Gap at charge neutrality of a Dirac cone in a centred rectangular superlattice with plane group cm

In the infinite plane, H = σ·p + U + mσz with p = −i∇ and

U = 0.2 C₂
m = 0.1 + 0.5 C₁
C₁ = cos x sin y
C₂ = sin 2y

The coordinates are the phases of the reciprocal basis vectors b₁ and b₂, the second anticlockwise of the first, and energies are in units of ħ|b₁| times the cone's velocity. Reciprocal vectors G = (h, j) have integer entries with h + j even, and |G|² = h² + 0.5j². Number the bands in order as …, −1, 1, …, continuing from the bare cones. Bound Δ = min E₁(k) − max E₋₁(k). Γ is the point k = 0.

Bounds, including those on ‖W‖ and |k| below, are rounded outwards (lower ones down, upper ones up). Percentages and bounds on Δ come from the printed numbers.

Subdivision bounds the two entries of W = U + mσz: −0.51 ≤ 0.1 + 0.5 C₁ + 0.2 C₂ ≤ 0.71 and −0.71 ≤ −0.1 − 0.5 C₁ + 0.2 C₂ ≤ 0.51. So ‖W‖ ≤ 0.71.

H has no lowest level, so a truncated matrix A gives no bound by itself. In the window |E| < 0.77, and for |k| ≤ 0.750, an omitted wave keeps a margin d = |G| − 0.750 − 0.71 − 0.77. If every d is positive, the omitted block of H − E has an inverse between ±1/d, even while W is being switched on. So by the Schur complement, with N states kept, bands −1 and 1 lie between levels N/2 and N/2 + 1 of A − R and the same levels of A + R, where R = Σ W|p⟩⟨p|W/d over the omitted states. A bound counts only if it falls inside the window. Where a coarse search puts the edges:

states | least d | E₋₁ at (0, 0), in A | certified | E₁ at (0, 0), in A | certified
18 | (√5.5 − 0.750) − 1.48 ≈ 0.12 | −0.0905 | [−0.097, −0.084] | 0.0905 | [0.084, 0.097]
46 | (√12 − 0.750) − 1.48 ≈ 1.23 | −0.09058 | [−0.09058, −0.09057] | 0.09058 | [0.09057, 0.09058]

In A, E₋₁ is too high with 18 states, and E₁ is too low with 18 states. The lattice's symmetries, with the spin turned to match and time reversed for each reflection, leave 1/2 of the zone, a quadrilateral with corners (3/4, 0), (1/4, 1), (−1/4, 1) and (−3/4, 0).

k | bare cones | E₋₁ | E₁
(0, 0) | 0, 0 | [−0.091, −0.090] | [0.090, 0.091]
(1/2, 1/2) | −0.61, 0.61 | [−0.496, −0.495] | [0.495, 0.496]
(0, 1) | −0.71, 0.71 | [−0.670, −0.669] | [0.669, 0.670]
(3/4, 0) | −0.75, 0.75 | [−0.624, −0.623] | [0.623, 0.624]
(1/4, 1) | −0.75, 0.75 | [−0.619, −0.618] | [0.618, 0.619]

A is affine in k. On a triangle, the top Ritz value of A + R in the centre's states up to band −1 is convex, and so greatest at a corner. Six triangles give E₋₁ ≤ −0.023:

corners | top Ritz value there
(−3/8, 0), (−1/2, 1/2), (−3/4, 0) | −0.345, −0.452, −0.594
(−1/8, 1/2), (−1/4, 1), (−1/2, 1/2) | −0.362, −0.598, −0.452
(0, 0), (−1/2, 1/2), (−3/8, 0) | −0.023, −0.480, −0.328
(0, 0), (−1/8, 1/2), (−1/2, 1/2) | −0.024, −0.345, −0.478
(3/4, 0), (−1/4, 1), (0, 0) | −0.330, −0.418, −0.026
(3/4, 0), (1/4, 1), (−1/4, 1) | −0.241, −0.597, −0.488

For E₁, add to A − R a large multiple of the projector on the centre's states up to band −1. By its rank, the least eigenvalue is still at most the level that bounds E₁. That is concave, and so least at a corner. Six triangles give E₁ ≥ 0.023:

corners | least eigenvalue there
(−3/8, 0), (−1/2, 1/2), (−3/4, 0) | 0.344, 0.452, 0.593
(−1/8, 1/2), (−1/4, 1), (−1/2, 1/2) | 0.361, 0.597, 0.451
(0, 0), (−1/2, 1/2), (−3/8, 0) | 0.023, 0.480, 0.328
(0, 0), (−1/8, 1/2), (−1/2, 1/2) | 0.024, 0.345, 0.478
(3/4, 0), (−1/4, 1), (0, 0) | 0.326, 0.414, 0.026
(3/4, 0), (1/4, 1), (−1/4, 1) | 0.235, 0.597, 0.485

Conversely, E₋₁ ≥ −0.090580 at Γ and E₁ ≤ 0.090580 there too, so Δ ≤ 0.181160. The slack is the distance to that, as a share of its size. Now bisect the worst cell repeatedly, each half keeping its parent's bound if that is better.

triangles | max E₋₁ ≤ | min E₁ ≥ | Δ ≥ | slack | time
6 + 6 | −0.023 | 0.023 | 0.046 | 75% | 71 ms
24 + 24 | −0.066 | 0.066 | 0.132 | 27% | 0.3 s
100 + 100 | −0.090572 | 0.090572 | 0.181144 | 0.0088% | 1.2 s

So 0.181144 ≤ Δ ≤ 0.181160. Discarding the cells whose bounds rule them out puts the maximum within 0.003 of Γ and the minimum within 0.003 of Γ, up to symmetry.